Bounds on the lowest ²A₁ and ⁴B₂ levels of LiHe₂⁴⁺ (isosceles triangle with apex angle 90°, R = 2 bohr)

Three electrons move in the continuum around fixed nuclei: He(1) and He(2) are each a distance R from Li, at an angle of 90°, where R = 2. In atomic units Ĥ = h₁ + h₂ + h₃ + 1/r₁₂ + 1/r₁₃ + 1/r₂₃, with h = −∇²/2 − 2/r_He(1) − 3/r_Li − 2/r_He(2). Energies omit the nuclear repulsion, 2·6/2 + 4/2.828 ≈ 7.414. The point group is C2v, with He(1) at (0, 1.41, −0.61), Li at (0, 0, 0.81) and He(2) at (0, −1.41, −0.61). In each of the sectors ²A₁ (totally symmetric) and ⁴B₂ (transforming like y), the levels are E₀ ≤ E₁ ≤ …, with each multiplet counted once. Enclose E₀.

Bounds are rounded outwards (lower ones and ρ down, upper ones up). Percentage gaps come from the printed numbers.

The simplest bound unites the centres. With the hydrogen-like g_A = −∇²/2 − 7/r_A, h = (2/7)g_He(1) + (3/7)g_Li + (2/7)g_He(2), so dropping the repulsion and filling each g's shells gives at least −55.125 for doublets (1s² 2s) and −36.75 for quartets (1s 2s 2p). The states of h below −1.15 are counted by the eigenvalues above 1 of its Birman–Schwinger kernel. Expanding that in 1950 Sturmians, with a bound on the rest, shows that eigenvalue number 29 is at most 0.977, so there are only 28: 12×a₁ + 7×b₂ + 6×b₁ + 3×a₂. Gaussian orbitals |i⟩ approximate those, and 4×a₁ + 2×b₁ + 3×b₂ + a₂ more allow for correlation. Bounds on their residuals prove h ≥ Σ eᵢ|i⟩⟨i| − 1.15(1 − P), where P projects on all 38. These are the main ones used below, with their radius about the centre of charge, their mean inverse distance from each kind of centre (which shows where they sit) and their e:

orbital | √⟨r²⟩ | ⟨1/r_He(1)⟩ | ⟨1/r_Li⟩ | e
1a₁ | 0.964 | 0.51 | 2.98 | −6.525
2a₁ | 1.54 | 1.12 | 0.65 | −4.318
1b₂ | 1.62 | 1.19 | 0.56 | −4.221
1b₁ | 1.58 | 0.51 | 0.81 | −2.986
3a₁ | 1.6 | 0.71 | 0.78 | −2.860
2b₂ | 1.7 | 0.61 | 0.85 | −2.762
4a₁ | 2.0 | 0.50 | 0.88 | −2.548
5a₁ | 2.1 | 0.53 | 0.57 | −2.361
1a₂ | 2.2 | 0.53 | 0.49 | −2.188

Without repulsion a configuration has its bare energy, the sum of its e. Bazley's projection restores part of the repulsion: by Cauchy–Schwarz, 1/r₁₂ is at least the operator that is (Q r₁₂ Q)⁻¹ on a set Q of orbital pairs and 0 elsewhere. One use of it is to split Ĥ into pairs, as half the sum of hᵢ + hⱼ + 2/rᵢⱼ. Each term is then above −9.774 (³A₁) as a triplet and −10.220 (¹A₁) as a singlet. That gives (3/4)(−9.774 − 10.220) ≥ −14.996 for doublets, which have on average 3/2 pairs of each kind, and (3/2)(−9.774) ≥ −14.661 for quartets, whose three pairs are all triplets. With the three projected repulsions kept together, a state with an electron outside P is only known to lie above the other two electrons' bound plus that electron's −1.15. That is a ceiling on the bounds, at −11.499 − 1.15 = −12.649 for doublets and −10.298 − 1.15 = −11.448 for quartets. With all pairs in Q, the sectors with the lowest bounds are:

sector | lowest configuration | bare | configurations | E₀ ≥
²A₁ | (1a₁)² 2a₁ | −6.525 − 6.525 − 4.318 = −17.368 | 4880 | −14.712
²B₂ | (1a₁)² 1b₂ | −6.525 − 6.525 − 4.221 = −17.271 | 4714 | −14.671
²B₁ | (1a₁)² 1b₁ | −6.525 − 6.525 − 2.986 = −16.036 | 4424 | −13.240
²A₂ | (1a₁)² 1a₂ | −6.525 − 6.525 − 2.188 = −15.238 | 4260 | −12.802
⁴B₂ | 1a₁ 2a₁ 1b₂ | −6.525 − 4.318 − 4.221 = −15.064 | 2172 | −13.607
⁴B₁ | 1a₁ 2a₁ 1b₁ | −6.525 − 4.318 − 2.986 = −13.829 | 2064 | −12.159
⁴A₂ | 1a₁ 1b₂ 1b₁ | −6.525 − 4.221 − 2.986 = −13.732 | 2056 | −12.080
⁴A₁ | 1a₁ 2a₁ 3a₁ | −6.525 − 4.318 − 2.860 = −13.703 | 2144 | −12.034

The next bare energies in ²A₁ are (1a₁)² 3a₁ at −15.910, (1a₁)² 4a₁ at −15.598 and (1a₁)² 5a₁ at −15.411. The next bare energies in ⁴B₂ are 1a₁ 1b₂ 3a₁ at −13.606, 1a₁ 2a₁ 2b₂ at −13.605 and 1a₁ 1b₂ 4a₁ at −13.294. With Q limited to pairs of the lowest orbitals (40 s in all), the ceiling and the first two levels' bounds are:

orbitals | ²A₁ ceiling | E₀ ≥ | E₁ ≥ | ⁴B₂ ceiling | E₀ ≥ | E₁ ≥
2 | −12.831 | −14.969 | −14.955 | −11.897 | −14.553 | −13.608
3 | −12.831 | −14.952 | −14.542 | −11.481 | −13.677 | −13.108
4 | −12.829 | −14.950 | −14.540 | −11.481 | −13.677 | −13.108
6 | −12.822 | −14.927 | −14.221 | −11.470 | −13.652 | −12.783
9 | −12.784 | −14.875 | −13.632 | −11.461 | −13.641 | −12.276
13 | −12.779 | −14.863 | −13.620 | −11.458 | −13.629 | −12.019
28 | −12.763 | −14.842 | −13.611 | −11.454 | −13.621 | −11.998
33 | −12.752 | −14.826 | −13.604 | −11.452 | −13.614 | −11.981
38 | −12.649 | −14.712 | −13.592 | −11.448 | −13.607 | −11.965

For a normalized ψ of K symmetrized correlated Gaussians, λ = ⟨Ĥ⟩ is an upper bound and r = (Ĥ − λ)ψ is the residual. If λ < ρ ≤ E₁, then (Ĥ − E₀)(Ĥ − ρ) ≥ 0, which gives Temple's E₀ ≥ λ − ‖r‖²/(ρ − λ). Even with half its kinetic energy, h is certified to stay above −12.9. So with T the electrons' kinetic energy and any s > 0, Ĥ + c ≥ (T + s)/2 for c = 38.7 + s/2. Dividing the product by Ĥ + c discounts the residual's short wavelengths, and gives the weighted bound E₀ ≥ λ − μ(ρ + c)/(ρ − λ) for a certified μ ≥ 2⟨r|(T + s)⁻¹|r⟩. Both norms are rounded up far enough to cover the rounding of λ.

²A₁ has ρ = −13.592, s = 10 and c = 43.7:

K | λ | ‖r‖² | μ | Temple's bound | weighted bound | seconds
2 | −14.045 | 40.4 | 0.601 | −103.3 | −53.990 | 0.2
4 | −14.372 | 30.1 | 0.246 | −53.0 | −23.868 | 0.5
8 | −14.479 | 22.7 | 0.0939 | −40.1 | −17.667 | 1
16 | −14.515 | 14.4 | 0.0354 | −30.2 | −15.670 | 2.3
32 | −14.532 | 9.33 | 0.0137 | −24.46 | −14.971 | 6.3
64 | −14.538 | 5.55 | 0.00426 | −20.41 | −14.674 | 24
128 | −14.5406 | 2.70 | 0.000927 | −17.39 | −14.5701 | 96

In the last row ρ − λ = 0.9486, so the weighted bound subtracts 0.000927·30.108/0.9486 ≤ 0.0295.

⁴B₂ has ρ = −11.965, s = 10 and c = 43.7:

K | λ | ‖r‖² | μ | Temple's bound | weighted bound | seconds
2 | −13.067 | 33.6 | 0.661 | −43.6 | −32.103 | 0.2
4 | −13.429 | 25.4 | 0.223 | −30.8 | −18.263 | 0.5
8 | −13.529 | 18.0 | 0.0741 | −25.1 | −15.033 | 1.1
16 | −13.563 | 10.8 | 0.0193 | −20.33 | −13.947 | 2.6
32 | −13.572 | 6.08 | 0.00541 | −17.36 | −13.679 | 7.2
64 | −13.5743 | 3.01 | 0.00118 | −15.45 | −13.5976 | 26
128 | −13.57485 | 1.21 | 0.000286 | −14.327 | −13.58049 | 90

In the last row ρ − λ = 1.60985, so the weighted bound subtracts 0.000286·31.735/1.60985 ≤ 0.00564.

Here are the lower bounds together. In brackets is each one's gap to the best upper bound, relative to the ionization energy (the ion's ground energy, from a separate trial function, less this level's upper bound: −11.355 + 14.540 = 3.185 for ²A₁) and the mean electron repulsion (1.426 for ⁴B₂).

method | ²A₁ | ⁴B₂
united centres | −55.125 (1274%) | −36.75 (1625%)
bare | −17.368 (89%) | −15.064 (104%)
pairs | −14.996 (14%) | −14.661 (76%)
Bazley, 38 orbitals | −14.712 (5.4%) | −13.607 (2.3%)
Temple | −17.39 (89%) | −14.327 (53%)
weighted | −14.5701 (0.93%) | −13.58049 (0.40%)
E₀ ∈ | [−14.5701, −14.5406] | [−13.58049, −13.57485]

⁴B₂ − ²A₁ is in [0.96011, 0.99525], and the first row whose bound on ⁴B₂ proves that order is "Bazley, 38 orbitals". Adding at least 7.414 for the centres puts ²A₁ above −7.157, at least 2.065 above separated ground-state Li⁺ + He⁺ + He²⁺ (at most −(3 − 5/16)² − 2 ≤ −9.222, by a screened 1s² trial function). Adding at least 7.414 for the centres puts ⁴B₂ above −6.167, at least 2.333 above separated ground-state Li²⁺ + He⁺ + He⁺ (−9/2 − 2 − 2 = −8.5). With only ²B₂ ≥ −14.671 from Bazley's projection, this does not prove ²A₁ to be the lowest doublet. The lowest quartet is ⁴B₂, as the same methods give ⁴B₁ ≥ −12.159, ⁴A₂ ≥ −12.080 and ⁴A₁ ≥ −12.034. The last trial functions have these means, which are not bounds (Σ runs over the electrons or their pairs, and equivalent centres are averaged):

state | kinetic energy | r₁₂ | Σ1/rᵢⱼ | Σ1/r_He(1) | Σ1/r_Li
²A₁ | 9.264 | 1.70 | 2.589 | 2.197 | 5.869
⁴B₂ | 8.765 | 2.32 | 1.426 | 2.873 | 4.091